Two-sided bounds on the four lowest S levels of charges −3, −1, +4 with masses 1, 3, ∞

Particles 1, 2 and 3 have charges −3, −1, +4 and masses 1, 3, ∞, and move in continuous space. With ħ = 1,
H = p₁²/2 + p₂²/6 − 12/r₁ − 4/r₂ + 3/r₁₂,
where r₁ and r₂ are measured from particle 3.
The S sector has L = 0 and even parity. Its continuum starts at E∞ = −72, the 1s energy of the pair (1, 3). Enclose its lowest levels E₁ ≤ E₂ ≤ E₃ ≤ E₄, relative to the binding energies Bₖ = E∞ − Eₖ.

Bounds and the final ranges are rounded outwards (lower ends down, upper ends up). Gaps, shortfalls and percentages in the text come from the printed numbers, unless stated otherwise.

Dropping the repulsion. Removing the positive term 3/r₁₂ lowers every level and leaves the hydrogenic energies −72/n₁² − 24/n₂², of which those with both particles above 1s lie in the continuum. So E₁ ≥ −96.00000 (1s1s), E₂ ≥ −78.00000 (1s2s), E₃ ≥ −74.66667 (1s3s), E₄ ≥ −73.50000 (1s4s) and E₅ ≥ −72.96000 (1s5s). Particle 1's orbital is named first. The radial functions begin 1s ∝ exp(−12r₁), 1s ∝ exp(−12r₂), 2s ∝ (1 − 6r₂) exp(−6r₂), 3s ∝ (1 − 8r₂ + (32/3)r₂²) exp(−4r₂) and 4s ∝ (1 − 9r₂ + 18r₂² − 9r₂³) exp(−3r₂).

Bazley's projection. Part of the repulsion can be put back: summed over the lowest j of these states, Cauchy–Schwarz gives 1/r₁₂ ≥ Σ |m⟩(D⁻¹)ₘₙ⟨n| with Dₘₙ = ⟨m|r₁₂|n⟩. For 1s1s, 1s2s, 1s3s and 1s4s,
D ≈ [0.182, −0.0375, −0.0158, −0.00945; −0.0375, 0.518, −0.150, −0.0630; −0.0158, −0.150, 1.13, −0.314; −0.00945, −0.0630, −0.314, 2.00],
3D⁻¹ ≈ [16.8, 1.38, 0.473, 0.197; 1.38, 6.21, 0.940, 0.350; 0.473, 0.940, 2.92, 0.491; 0.197, 0.350, 0.491, 1.59],
whose diagonal keeps 75%, 82%, 82% and 77% of their mean repulsions 22.5, 7.56, 3.58 and 2.07. Adding such a matrix, unrounded, to the j energies and diagonalizing gives the bounds below, for some of the j tried. States left out keep their energies, and are named in brackets where they set a bound.
j | up to | E₁ ≥ | E₂ ≥ | E₃ ≥ | E₄ ≥ | E₅ ≥
1 | 1s1s | −79.54286 | −78.00000 (1s2s) | −74.66667 (1s3s) | −73.50000 (1s4s) | −72.96000 (1s5s)
2 | 1s2s | −79.49238 | −74.66667 (1s3s) | −73.50000 (1s4s) | −72.96000 (1s5s) | −72.66667 (1s6s)
4 | 1s4s | −79.46924 | −72.96000 (1s5s) | −72.67507 | −72.66667 (1s6s) | −72.48980 (1s7s)
5 | 1s5s | −79.46585 | −72.67510 | −72.66667 (1s6s) | −72.48980 (1s7s) | −72.37500 (1s8s)
6 | 1s6s | −79.46389 | −72.67510 | −72.48980 (1s7s) | −72.37500 (1s8s) | −72.29630 (1s9s)
13 | 1s13s | −79.46009 | −72.67509 | −72.24005 | −72.12245 (1s14s) | −72.12228
14 | 1s14s | −79.45994 | −72.67509 | −72.24005 | −72.12228 | −72.10667 (1s15s)
16 | 1s16s | −79.45971 | −72.67509 | −72.24005 | −72.12228 | −72.08305 (1s17s)
17 | 1s17s | −79.45963 | −72.67508 | −72.24005 | −72.12228 | −72.07408 (1s18s)
18 | 1s18s | −79.45955 | −72.67508 | −72.24005 | −72.12228 | −72.07396
24 | 1s24s | −79.45929 | −72.67508 | −72.24005 | −72.12228 | −72.07396

Temple and Lehmann. Take the bound on E₅, rounded down, as ρ = −72.074. No level lies between E₄ and ρ, so (H − E₄)(H + 72.074) ≥ 0. Any ψ with ⟨H⟩ < −72.074 and variance σ² then gives E₄ ≥ ⟨H⟩ − σ²/(−72.074 − ⟨H⟩). Temple's bound uses the fourth Rayleigh–Ritz function, and Lehmann's the function that maximizes the right-hand side, among
ψ = P(Ω) exp(−12r₁ − 0.69r₂) + P(Ω − 2) exp(−12r₁ − 2.9r₂) + P(Ω − 1) exp(−14r₁ − 14r₂),
where each P(n) is any polynomial of degree n in r₁, r₂, r₁₂ (absent for n < 0). For φ = exp(−12r₁ − 0.69r₂), with θᵢ the angle at particle i,
Hφ/φ ≈ −72.079 − 3.77/r₂ + 3/r₁₂,
[H, r₁₂]φ/φ ≈ −4/(3r₁₂) + 12 cos θ₁ + 0.23 cos θ₂,
so a factor 1 + 2.25r₁₂ cancels φ's pole at r₁₂ = 0. The table gives the Ritz upper bound, that function's variance, the two lower bounds, and the gap from Lehmann to Ritz.
Ω | terms | Ritz | σ² | Temple | Lehmann | gap/B₄ | seconds
1 | 5 | 0.04 | 1790 | – | – | – | 0.01
2 | 15 | −72.112 | 0.1626 | −76.4 | −72.192 | 0.70 | 0.02
3 | 34 | −72.1133 | 0.0305 | −72.89 | −72.130 | 0.15 | 0.05
4 | 65 | −72.1135 | 0.00273 | −72.183 | −72.1200 | 0.057 | 0.1
5 | 111 | −72.11358 | 3.39e-4 | −72.1222 | −72.1166 | 0.027 | 0.4
6 | 175 | −72.11358 | 1.26e-4 | −72.1168 | −72.1149 | 0.012 | 1
7 | 260 | −72.11358 | 4.62e-5 | −72.1148 | −72.11416 | 0.0051 | 4
Up to Ω = 1 the Ritz value exceeds −72.074, so no lower bound is given. Interval arithmetic certifies −72.11416 ≤ E₄ ≤ −72.11358, and the upper bound gives the scale B₄ ≈ 0.1136.

A certificate of 11 terms:
ψ = (1 − 1.24r₂ − 0.00147r₁₂ + 0.515r₂² + 0.000619r₁₂² − 0.0653r₂³ − 0.0000688r₁₂³) exp(−12r₁ − 0.69r₂) + (−0.976 − 1.1r₂) exp(−12r₁ − 2.9r₂) + (−0.0794r₂ + 0.0634r₁₂) exp(−14r₁ − 14r₂)
has ⟨H⟩ ≈ −72.1022 and σ² ≈ 8.46e-4. Subtracting 8.46e-4/0.0282 gives E₄ ≥ −72.133, which is 0.17 B₄ short of the upper bound. Refitting without each term in turn, with unrounded coefficients, multiplies the shortfall by 1.7, 1.9, 1.0, 2.4, 1.0, 3.3, 1.0, 1.7, 1.4, 1.0, 1.0. With so few terms the bound is still weaker than Bazley's −72.12228.

Lehmann's bound on E₄ at Ω = 5, with other proved values of ρ, each rounded down, and its shortfall from the upper bound −72.11358:
level that ρ bounds, and how | ρ | E₄ ≥ | shortfall/B₄
E₅, Bazley, j = 14 | −72.10667 | −72.1371 | 0.21
E₅, as above | −72.074 | −72.1166 | 0.027
Lehmann's method can also skip a level. Bazley gives E₆ ≥ −72.0496, and if (H − E)(H + 72.0496) is negative on a two-dimensional space, then two levels lie in between, so E₄ > E. At Ω = 5 that gives E₄ ≥ −72.1161, and cuts the shortfall from 0.027 to 0.022 B₄.

Level 3. The lower bound on E₄, rounded down, now serves as ρ = −72.115, with
ψ = P(Ω) exp(−12r₁ − 0.92r₂) + P(Ω − 1) exp(−14r₁ − 14r₂). Its first term has Hφ/φ ≈ −72.141 − 3.69/r₂ + 3/r₁₂.
Ω | terms | Ritz | σ² | Temple | Lehmann | gap/B₃ | seconds
1 | 5 | −65.75 | 1680 | – | – | – | 0.01
2 | 14 | −72.1938 | 0.924 | −84 | −72.30 | 0.49 | 0.02
3 | 30 | −72.2117 | 0.327 | −75.6 | −72.230 | 0.085 | 0.03
4 | 55 | −72.2157 | 0.0838 | −73.05 | −72.2200 | 0.020 | 0.1
5 | 91 | −72.2163 | 0.0155 | −72.37 | −72.2194 | 0.014 | 0.3
6 | 140 | −72.2164 | 0.00329 | −72.249 | −72.2183 | 0.0088 | 0.7
7 | 204 | −72.21641 | 5.90e-4 | −72.2223 | −72.21729 | 0.0041 | 2
8 | 285 | −72.21641 | 1.74e-4 | −72.2182 | −72.21683 | 0.0019 | 4
Up to Ω = 1 the Ritz value exceeds −72.115, so no lower bound is given. So −72.21683 ≤ E₃ ≤ −72.21641, and the upper bound gives the scale B₃ ≈ 0.2164.

A certificate of 10 terms:
ψ = (1 − 5.5r₂ + 7.9r₂² + 0.033r₂r₁₂ − 2.5r₂³ − 0.014r₂²r₁₂) exp(−12r₁ − 0.92r₂) + (−0.84 − 5.1r₂ − 32r₂² − 34r₁r₂) exp(−14r₁ − 14r₂)
has ⟨H⟩ ≈ −72.1562 and σ² ≈ 0.00305. Subtracting 0.00305/0.0412 gives E₃ ≥ −72.231, which is 0.067 B₃ short of the upper bound. Refitted without each term in turn, the shortfall grows by factors of 1.3, 1.7, 3.1, 1.1, 6.5, 1.1, 1.2, 1.1, 1.1, 1.1.

Uncertified moments of three trial functions for E₃, where a cusp is the mean logarithmic slope of ψ at contact:
function | Ritz, Ω = 2 | Lehmann, Ω = 2 | Ritz, Ω = 8
⟨r₁⟩ | 0.1250 | 0.1250 | 0.1251
⟨r₂⟩ | 4.612 | 4.490 | 3.473
⟨r₁₂⟩ | 4.614 | 4.492 | 3.476
⟨1/r₁₂⟩ | 0.2847 | 0.2476 | 0.3975
cusp in r₁ (Kato's value: −12) | −12.01 | −12.00 | −12.00
cusp in r₂ (Kato's value: −12) | −9.089 | −12.22 | −11.95
cusp in r₁₂ (Kato's value: 2.25) | 1.96 | 1.85 | 2.23

Level 2. The lower bound on E₃, rounded down, now serves as ρ = −72.217, with
ψ = P(Ω) exp(−12r₁ − 1.4r₂) + P(Ω − 1) exp(−14r₁ − 14r₂). Its first term has Hφ/φ ≈ −72.327 − 3.53/r₂ + 3/r₁₂.
Ω | terms | Ritz | σ² | Temple | Lehmann | gap/B₂ | seconds
1 | 5 | −72.453 | 6.96 | −102 | −73.17 | 1.3 | 0.01
2 | 14 | −72.545 | 2.71 | −80.9 | −72.640 | 0.17 | 0.01
3 | 30 | −72.5636 | 0.375 | −73.7 | −72.5700 | 0.011 | 0.03
4 | 55 | −72.5655 | 0.0563 | −72.73 | −72.5684 | 0.0051 | 0.09
5 | 91 | −72.5656 | 0.00729 | −72.587 | −72.5676 | 0.0035 | 0.2
6 | 140 | −72.5657 | 0.00220 | −72.5721 | −72.5670 | 0.0023 | 0.9
7 | 204 | −72.56571 | 6.71e-4 | −72.5677 | −72.56642 | 0.0013 | 2
8 | 285 | −72.565715 | 3.45e-4 | −72.56671 | −72.56611 | 7.0e-4 | 4
At Ω = 2, by the unrounded values, Lehmann gives up about 0.21 in ⟨H⟩ to cut σ² from 2.71 to 0.0362. So −72.56611 ≤ E₂ ≤ −72.565715, and the upper bound gives the scale B₂ ≈ 0.5657.

A certificate of 9 terms:
ψ = (1 + 21r₂² − 5.3r₁r₂ − 0.63r₂r₁₂ + 5.3r₁r₁₂ − 46r₂³ + 7.5r₁r₂² − 7.5r₁r₂r₁₂) exp(−12r₁ − 1.4r₂) + (5.6r₁₂) exp(−14r₁ − 14r₂)
has ⟨H⟩ ≈ −72.28459 and σ² ≈ 0.01952. Subtracting 0.01952/0.06759 gives E₂ ≥ −72.5734, which is 0.014 B₂ short of the upper bound. Refitted without each term in turn, the shortfall grows by factors of 1.2, 2.1, 1.3, 1.7, 1.3, 19, 1.8, 1.8, 1.1.

What mattered for E₂. With the space at Ω = 5 restricted in one way at a time, the unrounded bounds lie this far from the unrounded Ritz value at Ω = 8, in units of B₂:
restriction | terms | Ritz above | Lehmann below
full space | 91 | 3.3e-5 | 0.0032
without exp(−14r₁ − 14r₂) | 56 | 0.096 | 0.0054
no r₁₂ in P | 36 | 0.018 | 0.049
even powers of r₁₂ in P | 56 | 0.0030 | 0.0061
P linear in r₁₂ | 61 | 2.6e-4 | 0.0048
P quadratic in r₁₂ | 77 | 4.1e-5 | 0.0039
exact cusps for each exponential | 59 | 0.0033 | 0.0047

Level 1. The lower bound on E₂, rounded down, now serves as ρ = −72.57, with
ψ = P(Ω) exp(−12r₁ − 8.6r₂) + P(Ω − 1) exp(−13r₁ − 12r₂) + P(Ω − 1) exp(−34r₁ − 34r₂). Its first term has Hφ/φ ≈ −84.327 − 1.13/r₂ + 3/r₁₂.
Ω | terms | Ritz | σ² | Temple | Lehmann | gap/B₁ | seconds
0 | 1 | −75.38 | 246 | −163 | −163 | 20 | 0.01
1 | 6 | −76.21 | 72.3 | −97 | −90 | 3.1 | 0.01
2 | 18 | −76.44 | 5.30 | −77.9 | −77.19 | 0.17 | 0.02
3 | 40 | −76.452 | 0.446 | −76.57 | −76.520 | 0.015 | 0.06
4 | 75 | −76.4531 | 0.0350 | −76.4622 | −76.4586 | 0.0012 | 0.2
5 | 126 | −76.45314 | 0.00355 | −76.45406 | −76.45362 | 1.1e-4 | 0.5
6 | 196 | −76.453143 | 3.79e-4 | −76.453241 | −76.453200 | 1.3e-5 | 1
7 | 288 | −76.453143 | 7.91e-5 | −76.453164 | −76.453155 | 2.7e-6 | 3
So −76.453155 ≤ E₁ ≤ −76.453143, and the upper bound gives the scale B₁ ≈ 4.453.

A certificate of 8 terms:
ψ = (1 − 2.16r₂ − 0.206r₁₂) exp(−12r₁ − 8.6r₂) + (−1.15 − 1.39r₂ − 1.2r₁ − 1.31r₁r₁₂ + 0.543r₁₂²) exp(−13r₁ − 12r₂)
has ⟨H⟩ ≈ −76.15 and σ² ≈ 9.62. Subtracting 9.62/3.58 gives E₁ ≥ −78.9, which is 0.55 B₁ short of the upper bound. Refitted without each term in turn, the shortfall grows by factors of 3.5, 4.7, 3.9, 4.5, 2.0, 3.8, 2.3, 1.5.

Where the slack in E₁ is. By quadrature, each range of the larger distance holds these shares of the Ritz function's probability and variance:
max(r₁, r₂) | probability at Ω = 5 | σ² at Ω = 1 | σ² at Ω = 5
below 0.04 | 0.2% | 20.1% | 8.4%
0.04 to 0.1 | 7.7% | 28.4% | 11.2%
0.1 to 0.3 | 68.1% | 38.3% | 65.7%
0.3 to 0.7 | 23.3% | 13.1% | 13.9%
above 0.7 | 0.7% | 0.1% | 0.8%

Bazley's slack. At j = 24, with an eigenvector of about 0.983 1s1s − 0.17 1s2s − 0.042 1s3s − 0.020 1s4s + …, the bound E₁ ≥ −79.45929 falls short of the best upper bound by 0.68 B₁. By the unrounded bounds, adding the single state 2s2s recovers 0.065% of the shortfall, 2p2p 1.7%, 2s3s 0.0089%, 2p3p 0.17%, 3s2s 0.0084% and 3p2p 0.18%. These gains needn't add, and these states together recover 2.9%.

What follows. Far out, particle 2 feels −1/r and has reduced mass 3, so B = 1.5/ν² defines an effective quantum number ν. The last 3 columns show how far each lower bound falls short of the best upper one, divided by that level's scale.
k | Bₖ | ν | no repulsion | Bazley | Lehmann
1 | 4.453143 to 4.453155 | 0.580 to 0.581 | 4.4 | 0.68 | 2.7e-6
2 | 0.565715 to 0.566110 | 1.627 to 1.629 | 9.6 | 0.19 | 7.0e-4
3 | 0.21641 to 0.21683 | 2.630 to 2.633 | 11 | 0.11 | 0.0019
4 | 0.11358 to 0.11416 | 3.624 to 3.635 | 12 | 0.077 | 0.0051